Is there a complete gap above band 1 of a square lattice with plane group p4mm?

An atom in the infinite continuum has H = −∇² + V with

V = 2 (cos x + cos y) + 1.5 (cos 2x cos y + cos x cos 2y).

Lengths are in units of a/2π and energies of (2πħ/a)²/2m, for a square of side a. Reciprocal vectors G = (h, j) have integer entries, and |G|² = h² + j². Bound Δ = min E₂(k) − max E₁(k), over the whole Brillouin zone of the primitive cell.

Bounds are rounded outwards (lower ones down, upper ones up), and squared distances are rounded up. Percentages and bounds on Δ come from the printed numbers, unless marked “before rounding” or “by slope”.

Term by term, V ≥ v = −(2×2 + 1.5×2) = −7. Treated as separate oscillators (uncertified), the wells give Δ ≈ 4.4.

well at (in units of π) | per primitive cell | V | curvatures κ | quanta √(2κ) | lowest level
(1, 1) | 1 | −7.00 | 9.50, 9.50 | 4.36, 4.36 | −2.64
(0, 0.70) | 4 | −0.52 | 1.98, 3.96 | 1.99, 2.81 | 1.88

Symmetry and time reversal leave 1/8 of the zone, a triangle with corners Γ = (0, 0), X = (1/2, 0) and M = (1/2, 1/2), where |k|² ≤ 1/2. Plane waves up to a cutoff give upper bounds. On the rest H(k) ≥ d(G) = (|G| − |k|max)² − 7. If every d exceeds −0.1, subtracting Σ V|G⟩⟨G|V/(d + 0.1) over them (Schur) gives a lower matrix, whose levels below −0.1 are lower bounds at every k. Where a coarse search puts the edges, the two matrices give:

G² up to | waves | least d | E₁ at M | E₂ at X
2 | 9 | (√4 − 0.707)² − 7 ≈ −5.3 | ≤ −2.18, no lower bound | ≤ 0.25, no lower bound
5 | 21 | (√8 − 0.707)² − 7 ≈ −2.5 | ≤ −2.94, no lower bound | ≤ −0.08, no lower bound
13 | 45 | (√16 − 0.707)² − 7 ≈ 3.8 | [−3.266, −3.196] | [−0.362, −0.290]
29 | 97 | (√32 − 0.707)² − 7 ≈ 17.5 | [−3.21895, −3.21869] | [−0.31697, −0.31669]

With 97 waves, the symmetry points and corners show that Δ ≤ −0.31 + 3.22 = 2.91:

k | levels for V = 0 | E₁ | E₂
Γ | 0, 1 (×4) | [−3.23, −3.22] | [−0.23, −0.22]
X | 1/4 (×2) | [−3.22, −3.21] | [−0.32, −0.31]
M | 1/2 (×4) | [−3.22, −3.21] | [−0.31, −0.30]

In between, use that H(k) − |k|² is affine in k. Cut the domain into six cells and freeze the lowest state of each centre. Its energy is at least E₁ and convex in k, so the corners prove E₁ ≤ −3.18:

corners | top Ritz value there
Γ, (1/4, 0), (1/4, 1/4) | −3.18, −3.20, −3.18
(1/4, 0), (3/8, 1/8), (1/4, 1/4) | −3.20, −3.21, −3.20
(1/4, 0), X, (3/8, 1/8) | −3.20, −3.20, −3.21
(1/4, 1/4), X, (1/2, 1/4) | −3.18, −3.18, −3.20
(1/4, 1/4), (1/2, 1/4), (3/8, 3/8) | −3.20, −3.20, −3.21
(3/8, 3/8), (1/2, 1/4), M | −3.21, −3.20, −3.20

For E₂, cut the domain afresh, and in each cell add to the lower matrix a large multiple of the projector on the centre's lowest state. That has rank one, so the least eigenvalue μ is still at most E₂. For any point c, μ − |k − c|² is concave in k, so its least value at the corners bounds the whole cell. With rounded entries this gives E₂ ≥ −0.36:

corners | μ there | c | squared distance to c | least difference
Γ, (1/4, 0), (1/4, 1/4) | −0.26, −0.29, −0.31 | (0.18, 0.17) | 0.07, 0.04, 0.02 | −0.33
(1/4, 0), (3/8, 1/8), (1/4, 1/4) | −0.28, −0.32, −0.29 | (0.37, 0.13) | 0.04, 0.01, 0.03 | −0.33
(1/4, 0), X, (3/8, 1/8) | −0.30, −0.34, −0.31 | (0.46, 0) | 0.05, 0.01, 0.03 | −0.35
(1/4, 1/4), X, (1/2, 1/4) | −0.31, −0.33, −0.32 | (0.4, 0.1) | 0.05, 0.02, 0.04 | −0.36
(1/4, 1/4), (1/2, 1/4), (3/8, 3/8) | −0.29, −0.33, −0.31 | (0.46, 0.25) | 0.05, 0.01, 0.03 | −0.34
(3/8, 3/8), (1/2, 1/4), M | −0.31, −0.32, −0.33 | (0.5, 0.4) | 0.02, 0.03, 0.01 | −0.35

Conversely, E₁ ≥ −3.21895 at M and E₂ ≤ −0.31669 at X, so Δ ≤ 2.90226. The slack is the distance to that, as a share of its size. Now bisect the worst cell repeatedly, each half keeping its parent's bound if that is better. Here the corner values and distances aren't rounded. For comparison, the last column uses only that √(E + 7) has slope at most 1 in k, with at least as many cells.

cells | max E₁ ≤ | min E₂ ≥ | Δ ≥ | slack | time | Δ ≥, by slope
1 + 1 | −3.07 | −0.52 | 2.55 | 12% | 11 ms | −0.46
6 + 6 | −3.184 | −0.347 | 2.837 | 2.2% | 75 ms | 1.23
24 + 24 | −3.210 | −0.319 | 2.891 | 0.39% | 0.3 s | 2.08
100 + 100 | −3.2172 | −0.3170 | 2.9002 | 0.071% | 0.98 s | 2.50
400 + 100 | −3.21864 | −0.31697 | 2.90167 | 0.020% | 1.9 s | 2.71

So 2.90167 ≤ Δ ≤ 2.90226, and the gap is complete. Before rounding, the cutoff's uncertainty in the two levels behind the upper bound makes up 92% of this interval. Discarding the cells whose bounds rule them out puts the minimum within 0.2 of X, up to symmetry. The oscillator estimate is about 1.5 times the gap.

The same proof at other depths gives:

V scaled by | max E₁ | min E₂ | Δ
0.25 | [−0.14, −0.13] | [0.36, 0.37] | [0.49, 0.51]
0.5 | [−1.02, −1.01] | [0.31, 0.32] | [1.32, 1.34]
0.75 | [−2.07, −2.05] | [0.09, 0.10] | [2.14, 2.17]
1 | [−3.21895, −3.21864] | [−0.31697, −0.31669] | [2.90167, 2.90226]